Energy bounds for the spin-½ transverse-field Ising chain with bonds from the substitution A → AAB, B → BAA

An infinite chain has spins Sₙ of length ½ (ħ = 1). A bond of type A adds −0.25 SˣₙSˣₙ₊₁ to H, and one of type B adds −SˣₙSˣₙ₊₁. Each site adds −0.75 Sᶻₙ. The letters are those of the infinite word that A → AAB, B → BAA generates. Bound the ground-state energy per site, e.

Bounds are rounded outwards (lower ones down, upper ones up). Gaps come from the printed bounds.

The word begins AABAABBAAAABAABBAABAAAAB. The letter counts transform by [[2, 2], [1, 1]], with leading eigenvalue 3, so A and B have frequencies 2/3 and 1/3. Counting longer words in the substituted ones gives theirs likewise. Share each term equally among the windows of three spins that hold it. H is the sum of the windows' operators, so e is at least the mean of their lowest levels.

bonds | frequency | operator | lowest level
AA | 5/12 | −0.125 Sˣ₁Sˣ₂ − 0.125 Sˣ₂Sˣ₃ − 0.25 Sᶻ₁ − 0.25 Sᶻ₂ − 0.25 Sᶻ₃ | −0.37891
AB | 1/4 | −0.125 Sˣ₁Sˣ₂ − 0.5 Sˣ₂Sˣ₃ − 0.25 Sᶻ₁ − 0.25 Sᶻ₂ − 0.25 Sᶻ₃ | −0.40666
BA | 1/4 | −0.5 Sˣ₁Sˣ₂ − 0.125 Sˣ₂Sˣ₃ − 0.25 Sᶻ₁ − 0.25 Sᶻ₂ − 0.25 Sᶻ₃ | −0.40666
BB | 1/12 | −0.5 Sˣ₁Sˣ₂ − 0.5 Sˣ₂Sˣ₃ − 0.25 Sᶻ₁ − 0.25 Sᶻ₂ − 0.25 Sᶻ₃ | −0.43674

So e ≥ −0.39761.

On four spins equal shares give −0.3954. Shares may depend on the word, if they still add up along the chain. These optimized and rounded ones do better:

bonds | frequency | operator | lowest level
AAA | 1/6 | −0.06 Sˣ₁Sˣ₂ − 0.12 Sˣ₂Sˣ₃ − 0.07 Sˣ₃Sˣ₄ − 0.38 Sᶻ₂ − 0.36 Sᶻ₃ − 0.01 Sᶻ₄ | −0.3776
AAB | 1/4 | −0.06 Sˣ₁Sˣ₂ − 0.08 Sˣ₂Sˣ₃ − 0.08 Sˣ₃Sˣ₄ − 0.36 Sᶻ₂ − 0.1 Sᶻ₃ − 0.01 Sᶻ₄ | −0.2401
ABA | 1/6 | −0.1 Sˣ₁Sˣ₂ − 0.84 Sˣ₂Sˣ₃ − 0.09 Sˣ₃Sˣ₄ − 0.02 Sᶻ₁ − 0.64 Sᶻ₂ − 0.62 Sᶻ₃ − 0.01 Sᶻ₄ | −0.6811
ABB | 1/12 | −0.1 Sˣ₁Sˣ₂ − 0.64 Sˣ₂Sˣ₃ − 0.28 Sˣ₃Sˣ₄ − 0.02 Sᶻ₁ − 0.56 Sᶻ₂ − 0.36 Sᶻ₃ − 0.07 Sᶻ₄ | −0.5457
BAA | 1/4 | −0.08 Sˣ₁Sˣ₂ − 0.1 Sˣ₂Sˣ₃ − 0.07 Sˣ₃Sˣ₄ − 0.12 Sᶻ₂ − 0.36 Sᶻ₃ − 0.01 Sᶻ₄ | −0.2505
BBA | 1/12 | −0.28 Sˣ₁Sˣ₂ − 0.64 Sˣ₂Sˣ₃ − 0.09 Sˣ₃Sˣ₄ − 0.08 Sᶻ₁ − 0.38 Sᶻ₂ − 0.56 Sᶻ₃ − 0.01 Sᶻ₄ | −0.5541

So e ≥ −0.3908.

From above, cut the chain into blocks in symmetrized ground states, so that cut bonds average to zero. For example, open blocks have ground energies −0.753 for A, −0.791 for B, −1.508 for AAA, −1.546 for AAB, −1.546 for ABA and −1.586 for ABB. Optimized cuts give e ≤ −0.3855 for blocks of up to 2 spins, −0.38976 for 4, −0.39003 for 6, −0.39014 for 8, −0.39019 for 10, −0.39026 for 12 and −0.39029 for 14. With up to six, the main blocks are BAABB (25% of the spins), AAABA (25%) and BAABA (17%). After 6 substitutions A and B become blocks of 729 and 729 spins that tile the chain with the frequencies of A and B. On them, matrix-product states of bond dimension 16 have energies of at most −284.6688 and −284.6287, so the mean energy over the mean length gives e ≤ −0.390473.

In the optimized lower bounds below, each window may pass to the next any operator on their common spins, which can beat the shares printed above. A gap is the distance to −0.390473, as a fraction of |e| ≈ 0.390473.

spins | words | equal shares | gap | optimized | gap | time
3 | 4 | −0.39761 | 1.8% | −0.3923 | 0.47% | 0.1 s
4 | 6 | −0.3954 | 1.3% | −0.39067 | 0.050% | 0.2 s
5 | 9 | −0.3942 | 0.95% | −0.390518 | 0.012% | 0.6 s
6 | 12 | −0.3935 | 0.78% | −0.390499 | 0.0067% | 5 s

Hence −0.390499 ≤ e ≤ −0.390473. The lower bound comes from the optimized windows of six spins in this table, by a separate certificate that is not printed.